Casimir bounds for Cu₁₆ as a 2×8 grid

All 16 sites are Cu²⁺ (s = 1/2). H = Σ J Sᵢ·Sⱼ over 22 bonds (model values, cm⁻¹):
J = 100 on 2–3, 3–11, 6–7, 6–14, 10–11, 14–15
J = 60 on 1–2, 1–9, 2–10, 3–4, 4–5, 4–12, 5–6, 5–13, 7–8, 7–15, 8–16, 9–10, 11–12, 12–13, 13–14, 15–16
Bound E₀, the lowest of its 65,536 energies, by splitting H into solvable pieces.

Bounds are rounded outwards (lower ones down, upper ones up). Gaps, the slack and its shares come from the printed numbers.

If H is a sum of pieces, E₀ is at least the sum of their lowest eigenvalues. S(A) sums the spins on the sites A, so S(A)² = Σ s(s+1) + 2Σ Sᵢ·Sⱼ. Two such spins of sizes a and b, coupled to c (written a ⊗ b → c), have S(A)·S(B) = [c(c+1) − a(a+1) − b(b+1)]/2. Images are under the 4 symmetries generated by (1 8)(2 7)(3 6)(4 5)(9 16)(10 15)(11 14)(12 13) and (1 9)(2 10)(3 11)(4 12)(5 13)(6 14)(7 15)(8 16).

Minimizing each bond, E₀ ≥ −16×60×(1/2)×(1/2 + 1) − 6×100×(1/2)×(1/2 + 1) = −1170. That would need S₂·S(1,3,10) = −3×0.75 = −2.25, below its minimum −1.25.

A star is a site with some of its neighbours. A linear program shares the couplings among stars:
  30 S₂·S(1,3,10) ≥ −30×(1/2)×(3/2 + 1) = −37.5; likewise S₇·S(6,8,15), S₁₀·S(2,9,11) and S₁₅·S(7,14,16)
  10 S₃·S(2,4,11) ≥ −10×(1/2)×(3/2 + 1) = −12.5; likewise S₆·S(5,7,14), S₁₁·S(3,10,12) and S₁₄·S(6,13,15)
  30 S₄·S(3,5,12) ≥ −30×(1/2)×(3/2 + 1) = −37.5; likewise S₅·S(4,6,13), S₁₂·S(4,11,13) and S₁₃·S(5,12,14)
  30 S₁·S(2,9) ≥ −30×(1/2)×(1 + 1) = −30; likewise S₈·S(7,16), S₉·S(1,10) and S₁₆·S(8,15)
  20 S₃·S(2,4) ≥ −20×(1/2)×(1 + 1) = −20; likewise S₆·S(5,7), S₁₁·S(10,12) and S₁₄·S(13,15)
  40 S₃·S(2,11) ≥ −40×(1/2)×(1 + 1) = −40; likewise S₆·S(7,14), S₁₁·S(3,10) and S₁₄·S(6,15)
Pairs in several pieces get their full J: 2×30 = 60 on 1–2, 1–9, 2–10, 4–5, 4–12; 40 + 30 + 20 + 10 = 100 on 2–3; 30 + 20 + 10 = 60 on 3–4; 2×40 + 2×10 = 100 on 3–11 (and pairs equivalent by symmetry). So E₀ ≥ −4×37.5 − 4×12.5 − 4×37.5 − 4×30 − 4×20 − 4×40 = −710. Bicliques such as S(1,10)·S(2,9) gain nothing.

Any state's mean energy bounds E₀ from above. A collinear state with 2, 4, 6, 8, 9, 11, 13, 15 down satisfies every bond and gives −6×25 − 16×15 = −390. In a coupled state Sᵢ acts as gᵢS(A) (projection theorem), with g = 1 at first. Joining A to B adds the energy K times the product S(A)·S(B), where K = Σ J gᵢgⱼ over the bonds between them:
  Align S(1,10) to 1: g = 1/2.
  Align S(2,11) to 1: g = 1/2.
  Align S(4,13) to 1: g = 1/2.
  Align S(5,12) to 1: g = 1/2.
  Align S(6,15) to 1: g = 1/2.
  Align S(7,16) to 1: g = 1/2.
  S(7,16) with S₈, 1 ⊗ 1/2 → 1/2: product (0.75 − 2 − 0.75)/2 = −1, K = 2×60×(1/2) = 60, energy −60; g scales by (2 − 1)/0.75 = 4/3 and −1/3.
  S(1,10) with S₉, 1 ⊗ 1/2 → 1/2: product (0.75 − 2 − 0.75)/2 = −1, K = 2×60×(1/2) = 60, energy −60; g scales by (2 − 1)/0.75 = 4/3 and −1/3.
  S(7,8,16) with S₁₄, 1/2 ⊗ 1/2 → 1: product (2 − 0.75 − 0.75)/2 = 0.25, K = 0, energy 0; g scales by 1/2 and 1/2.
  S(1,9,10) with S(2,11), 1/2 ⊗ 1 → 1/2: product (0.75 − 0.75 − 2)/2 = −1, K = 2×60×(1/2)×(2/3) + 100×(1/2)×(2/3) = 220/3, energy −220/3; g scales by (0.75 − 1)/0.75 = −1/3 and 4/3.
  S(6,15) with S(7,8,14,16), 1 ⊗ 1 → 0: product (0 − 2 − 2)/2 = −2, K = 100×(1/3)×(1/2) + 2×100×(1/2)×(1/2) + 2×60×(1/3)×(1/2) = 260/3, energy −520/3.
  S(1,2,9,10,11) with S₃, 1/2 ⊗ 1/2 → 0: product (0 − 0.75 − 0.75)/2 = −0.75, K = 2×100×(2/3) = 400/3, energy −100.
  S(4,13) with S(5,12), 1 ⊗ 1 → 0: product (0 − 2 − 2)/2 = −2, K = 4×60×(1/2)×(1/2) = 60, energy −120.
So E₀ ≤ −2×60 − 220/3 − 520/3 − 100 − 120 = −1760/3, with S = 0.

method | certified E₀ | relative gap to −635.72
22 bonds | ≥ −1170.00 | 84%
+ 52 stars | ≥ −710.00 | 12%
+ 7 bicliques | ≥ −710.00 | 12%
+ mixtures of S(A)², S(B)², S(A)·S(B) on pairs, ≤ 6 connected sites, stars or bicliques (0.2 s) | ≥ −710.00 | 12%
SDP, ⟨O†O⟩ ≥ 0 for O linear in the spins (36 moments, <0.1 s) | ≥ −1170.01 | 84%
SDP, O quadratic (1464 moments, 4 s) | ≥ −637.51 | 0.28%
collinear | ≤ −390.00 | 39%
coupled | ≤ −586.66 | 7.7%
matrix-product state (51 multiplets kept, S = 0, 0.6 s) | ≤ −635.72 | 0

Uncertified ⟨Sᵢ·Sⱼ⟩, averaged over images, in the matrix-product state (coupled state in brackets): −0.337 (−0.417) on 1–2, −0.602 (−0.500) on 1–9, −0.461 (−0.417) on 2–3, −0.383 (−0.333) on 2–10, −0.240 (0.000) on 3–4, −0.438 (−0.500) on 3–11, −0.405 (−0.500) on 4–5, −0.487 (−0.500) on 4–12. The last split's slack, −635.72 + 710 = 74.28, divides among its pieces by how far their means in that state (from unrounded correlations) exceed their minima:
piece | mean | minimum | share with images
20 S₃·S(2,4) | −14.0 | −20 | 32%
40 S₃·S(2,11) | −35.94 | −40 | 22%
30 S₄·S(3,5,12) | −34.0 | −37.5 | 19%
30 S₂·S(1,3,10) | −35.4 | −37.5 | 11%
30 S₁·S(2,9) | −28.2 | −30 | 10%
10 S₃·S(2,4,11) | −11.4 | −12.5 | 6%